The anatomy of a DQG certificate for nitrilimine (HCNNH) with N1–N2 at 2.5 Å, (8e, 8o)

The model geometry is C1, with these bond lengths in Å: C–N1 1.19; N1–N2 1.23; C–H1 1.06; N2–H2 1.00. Angles: C–N1–N2 180°, H1–C–N1 136°, H2–N2–N1 115°. Dihedral: H1–C–N2–H2 −98°. From there N1–N2 is set to 2.5 Å, the pieces moving rigidly. H is the Coulomb Hamiltonian of 8 electrons in the 8 natural orbitals of a singlet CASSCF/cc-pVDZ solution, with 7 inner orbitals kept full. This finite model is defined by its integrals in double precision, and its lower bounds say nothing about the continuum.

Orbitals (main atomic weights; outer means beyond the valence shells):
1: σ(C–N1); N1 2s 63%, C 2p 27%
2: σ(C–N1); N1 2p 71%, N1 2s 13%
3: π(C–N1); N1 2p 54%, C 2p 46%
4: π(C–N1); N1 2p 47%, C 2p 45%
5: π*(C–N1); N1 2p 51%, C 2p 41%
6: π*(C–N1); C 2p 53%, N1 2p 45%
7: σ*(C–N1); C 2s 24%, N1 2p 24%, C 2p 20%, non-valence 15%
8: outer N1 s

The determinant Φ with occupations |22220000⟩ lies at −147.7073 hartree. E is H's lowest singlet eigenvalue, in millihartree (mEh) from there, and −E will be called the correlation energy. Which spin and symmetry blocks of the D, Q and G conditions carry the lower bound, and which squares hold its slack?

Energy bounds are rounded outwards (lower ones down, upper ones up). The gaps and percentages that follow come from the printed numbers, except the channels' shares in Φ and Ψ, which are rounded to add up to 100%.

⟨H⟩ is linear in the one- and two-electron density matrices (the moments), so its minimum under conditions that every state obeys is a lower bound, here certified in interval arithmetic. The minimizing moments are called the optimum. With annihilators a, occupations n = a†a and their total N, ⟨B†B⟩ ≥ 0 for any linear combination B of monomials aa (D), a†a† (Q) or a†a (G). For aaa (T1) or a†aa (T2), the three-electron terms cancel in ⟨B†B + BB†⟩ ≥ 0. T2′ is ⟨B†B + CC†⟩ ≥ 0, where C is of type a†aa and B adds single annihilators to it. The moments are spin-invariant, and obey the sum rules ⟨X(N − 8)⟩ = ⟨XS_z⟩ = 0 for X = 1 or a†a. So the 8 electrons form 10 singlet and 18 triplet pairs, as do the 8 holes. The singlet operators are P(p,q) = (a_p↑a_q↓ + a_q↑a_p↓)/√2, P(p,p) = a_p↑a_p↓ and C(p,q) = (a†_p↑a_q↑ + a†_p↓a_q↓)/√2, and the triplets are represented by R(p,q) = a_p↑a_q↑ and M(p,q) = a†_p↑a_q↓. Each condition thus splits into a singlet and a triplet channel, which are matrices with a row for each operator.

Full CI (1,764 singlet functions) gives a state Ψ with the leading weights |22220000⟩ 0.913, |22202000⟩ 0.023, |22111100⟩ 0.020, |22020200⟩ 0.015, |21120110⟩ 0.0043, |21211010⟩ 0.0037 and occupations 1.985, 1.978, 1.935, 1.919, 0.084, 0.068, 0.020, 0.011. Ψ proves E ≤ −160.771 and is numerically exact, so a lower bound's gap to that is its own slack. DQG gives E ≥ −175.13 in 0.9 s, a gap of 14.359 mEh, or 8.9% of the correlation energy.

The multipliers found write H − L = Σ w B†B, with L the bound and w ≥ 0 in mEh, up to the sum rules and the spin average. So in Φ the squares add up to −L = 175.13 mEh. These are the largest, with the leading terms of each normalized B (all such details are uncertified).
block | terms of B that annihilate Φ | its other terms | w | ⟨B†B⟩ in Φ | product
G singlet | 0.55 C(2,7) − 0.40 C(1,7) − 0.38 C(1,8) + … | −0.17 C(5,4) − 0.17 C(6,3) + 0.09 C(7,2) + 0.07 C(4,4) − 0.06 C(2,2) + … | 1650 | 0.072 | 119
G triplet | 0.56 M(2,7) − 0.49 M(1,7) − 0.40 M(1,8) + … | 0.09 M(5,4) + 0.09 M(6,3) − 0.04 M(7,2) + 0.04 M(7,1) + 0.03 M(8,1) + … | 699 | 0.021 | 14.7
Q singlet | 0.62 P†(1,1) + 0.50 P†(1,2) + 0.47 P†(2,2) + … | 0.09 P†(5,5) + 0.08 P†(6,6) + 0.05 P†(8,8) + 0.04 P†(7,7) − 0.02 P†(7,8) | 620 | 0.019 | 11.8
D singlet | 0.75 P(7,7) + 0.44 P(8,8) + 0.32 P(6,6) + … | 0.07 P(2,2) + 0.07 P(4,4) + 0.07 P(3,3) + 0.05 P(1,1) + … | 373 | 0.016 | 5.97
That is 86% of the sum.

In Ψ they add up to the gap, and the bound would be exact if every B annihilated Ψ. These are the largest there.
block | terms of B that annihilate Φ | its other terms | w | ⟨B†B⟩ in Ψ | product
G singlet | 0.55 C(2,7) − 0.40 C(1,7) − 0.38 C(1,8) + … | −0.17 C(5,4) − 0.17 C(6,3) + 0.09 C(7,2) + 0.07 C(4,4) − 0.06 C(2,2) + … | 1650 | 0.00082 | 1.35
G triplet | 0.54 M(1,2) + 0.43 M(1,1) − 0.36 M(7,7) + … | −0.01 M(8,2) + 0.01 M(5,4) + … | 429 | 0.0026 | 1.12
G singlet | 0.35 C(1,7) + 0.35 C(1,8) − 0.34 C(3,6) + … | −0.07 C(5,4) − 0.05 C(2,2) − 0.05 C(6,3) + 0.04 C(1,1) + 0.03 C(4,4) + … | 551 | 0.0017 | 0.937
G singlet | 0.54 C(1,5) + 0.48 C(4,7) + 0.45 C(5,7) + … | −0.05 C(1,1) + 0.03 C(5,1) + 0.03 C(5,2) + 0.02 C(3,3) + 0.02 C(8,4) + … | 497 | 0.0017 | 0.845
That is 30% of the sum.

Each channel's share of those two sums, over all its squares before rounding, and the bound without it:
channel | rows | in Φ | in Ψ | E ≥ without it | factor on the gap
D singlet | 36 | 5% | 5% | −180.60 | ×1.38
D triplet | 28 | < 1% | 3% | −177.51 | ×1.17
Q singlet | 36 | 8% | 8% | −186.7 | ×1.81
Q triplet | 28 | < 1% | 3% | −175.93 | ×1.06
G singlet | 64 | 77% | 65% | −1051 | ×62.0
G triplet | 64 | 10% | 16% | −186.3 | ×1.78

Without the G singlet, the optimum violates G, for example on orbitals 3, 4 [π(C–N1)] and 5, 6 [π*(C–N1)]. Take B₁ = a†₅↑a₄↑, B₂ = a†₃↑a₆↑ and B₃ = a†₃↓a₆↓.
rounded mean of | Ψ | optimum
B₁†B₁ = n₄↑(1−n₅↑) = n₄↑ − n₄↑n₅↑ | 0.955 | 0.859
B₂†B₂ = (1−n₃↑)n₆↑ = n₆↑ − n₃↑n₆↑ | 0.030 | 0.138
B₃†B₃ = (1−n₃↓)n₆↓ = n₆↓ − n₃↓n₆↓ | 0.030 | 0.138
B₁†B₂ = a†₄↑a₅↑a†₃↑a₆↑ = −a†₃↑a†₄↑a₆↑a₅↑ | −0.046 | −0.345
B₁†B₃ = a†₄↑a₅↑a†₃↓a₆↓ = −a†₃↓a†₄↑a₆↓a₅↑ | −0.084 | −0.344
B₂†B₃ = a†₆↑a₃↑a†₃↓a₆↓ = −a†₃↓a†₆↑a₆↓a₃↑ | 0.011 | 0.000
For B = B₁ + B₂ + B₃, the last column gives ⟨B†B⟩ = 0.859 + 0.138 + 0.138 − 2×0.345 − 2×0.344 + 2×0.000 = −0.243, against 0.777 in Ψ.

Without the Q singlet, the optimum violates Q, for example on orbitals 2 [σ(C–N1)], 4 [π(C–N1)] and 5 [π*(C–N1)]. Take B₁ = a†₅↑a†₅↓, B₂ = a†₄↑a†₄↓ and B₃ = a†₂↑a†₂↓.
rounded mean of | Ψ | optimum
B₁†B₁ = (1−n₅↑)(1−n₅↓) = 1 − n₅↑ − n₅↓ + n₅↑n₅↓ | 0.944 | 0.942
B₂†B₂ = (1−n₄↑)(1−n₄↓) = 1 − n₄↑ − n₄↓ + n₄↑n₄↓ | 0.026 | 0.030
B₃†B₃ = (1−n₂↑)(1−n₂↓) = 1 − n₂↑ − n₂↓ + n₂↑n₂↓ | 0.004 | 0.003
B₁†B₂ = a₅↓a₅↑a†₄↑a†₄↓ = a†₄↑a†₄↓a₅↓a₅↑ | −0.154 | −0.174
B₁†B₃ = a₅↓a₅↑a†₂↑a†₂↓ = a†₂↑a†₂↓a₅↓a₅↑ | −0.024 | −0.061
B₂†B₃ = a₄↓a₄↑a†₂↑a†₂↓ = a†₂↑a†₂↓a₄↓a₄↑ | 0.005 | −0.006
For B = B₁ + 3B₂ + 3B₃, the last column gives ⟨B†B⟩ = 0.942 + 9×0.030 + 9×0.003 − 6×0.174 − 6×0.061 − 18×0.006 = −0.279, against 0.236 in Ψ.

Without the G triplet, the optimum violates G, for example on orbitals 3, 4 [π(C–N1)] and 5, 6 [π*(C–N1)]. Take B₁ = a†₆↑a₃↓, B₂ = a†₅↑a₄↓ and B₃ = a†₄↑a₅↓.
rounded mean of | Ψ | optimum
B₁†B₁ = n₃↓(1−n₆↑) = n₃↓ − n₃↓n₆↑ | 0.9528 | 0.9498
B₂†B₂ = n₄↓(1−n₅↑) = n₄↓ − n₄↓n₅↑ | 0.9452 | 0.9412
B₃†B₃ = (1−n₄↑)n₅↓ = n₅↓ − n₄↑n₅↓ | 0.0277 | 0.0383
B₁†B₂ = a†₃↓a₆↑a†₅↑a₄↓ = −a†₃↓a†₅↑a₆↑a₄↓ | 0.0110 | 0.0095
B₁†B₃ = a†₃↓a₆↑a†₄↑a₅↓ = −a†₃↓a†₄↑a₆↑a₅↓ | 0.0380 | 0.0795
B₂†B₃ = a†₄↓a₅↑a†₄↑a₅↓ = −a†₄↑a†₄↓a₅↓a₅↑ | 0.1536 | 0.1845
For B = B₁ + 2B₂ − 9B₃, the last column gives ⟨B†B⟩ = 0.9498 + 4×0.9412 + 81×0.0383 + 4×0.0095 − 18×0.0795 − 36×0.1845 = −0.2181, against 0.8077 in Ψ.

Without the D singlet, the optimum violates D, for example on orbitals 4 [π(C–N1)] and 5, 6 [π*(C–N1)]. Take B₁ = a₄↓a₄↑, B₂ = a₅↓a₅↑ and B₃ = a₆↓a₆↑.
rounded mean of | Ψ | optimum
B₁†B₁ = n₄↑n₄↓ | 0.945 | 0.943
B₂†B₂ = n₅↑n₅↓ | 0.028 | 0.028
B₃†B₃ = n₆↑n₆↓ | 0.019 | 0.015
B₁†B₂ = a†₄↑a†₄↓a₅↓a₅↑ | −0.154 | −0.169
B₁†B₃ = a†₄↑a†₄↓a₆↓a₆↑ | −0.019 | −0.033
B₂†B₃ = a†₅↑a†₅↓a₆↓a₆↑ | 0.006 | −0.011
For B = B₁ + 4B₂ + 2B₃, the last column gives ⟨B†B⟩ = 0.943 + 16×0.028 + 4×0.015 − 8×0.169 − 4×0.033 − 16×0.011 = −0.209, against 0.257 in Ψ.

Without the D triplet, the optimum violates D, for example on orbitals 2 [σ(C–N1)], 7 [σ*(C–N1)] and 8 [outer N1 s]. Take B₁ = a₈↑a₂↑ and B₂ = a₇↑a₂↑.
rounded mean of | Ψ | optimum
B₁†B₁ = n₂↑n₈↑ | 0.0035 | 0.0024
B₂†B₂ = n₂↑n₇↑ | 0.0029 | 0.0009
B₁†B₂ = n₂↑a†₈↑a₇↑ | 0.0024 | 0.0034
In the last column the cross term's size exceeds the Cauchy–Schwarz limit √(0.0024×0.0009) = 0.0015. For B = B₁ − B₂, ⟨B†B⟩ = 0.0024 + 0.0009 − 2×0.0034 = −0.0035, against 0.0016 in Ψ.

Adding three-index channels to DQG, one at a time:
added | rows | E ≥ | gap closed | seconds
T1 doublet | 168 | −167.41 | 54% | 1.6
T1 quartet | 56 | −173.95 | 8.2% | 0.9
T2′ doublet | 520 | −161.850 | 92% | 15
T2′ quartet | 224 | −168.05 | 49% | 1.9
all four | 968 | −161.850 | 92% | 18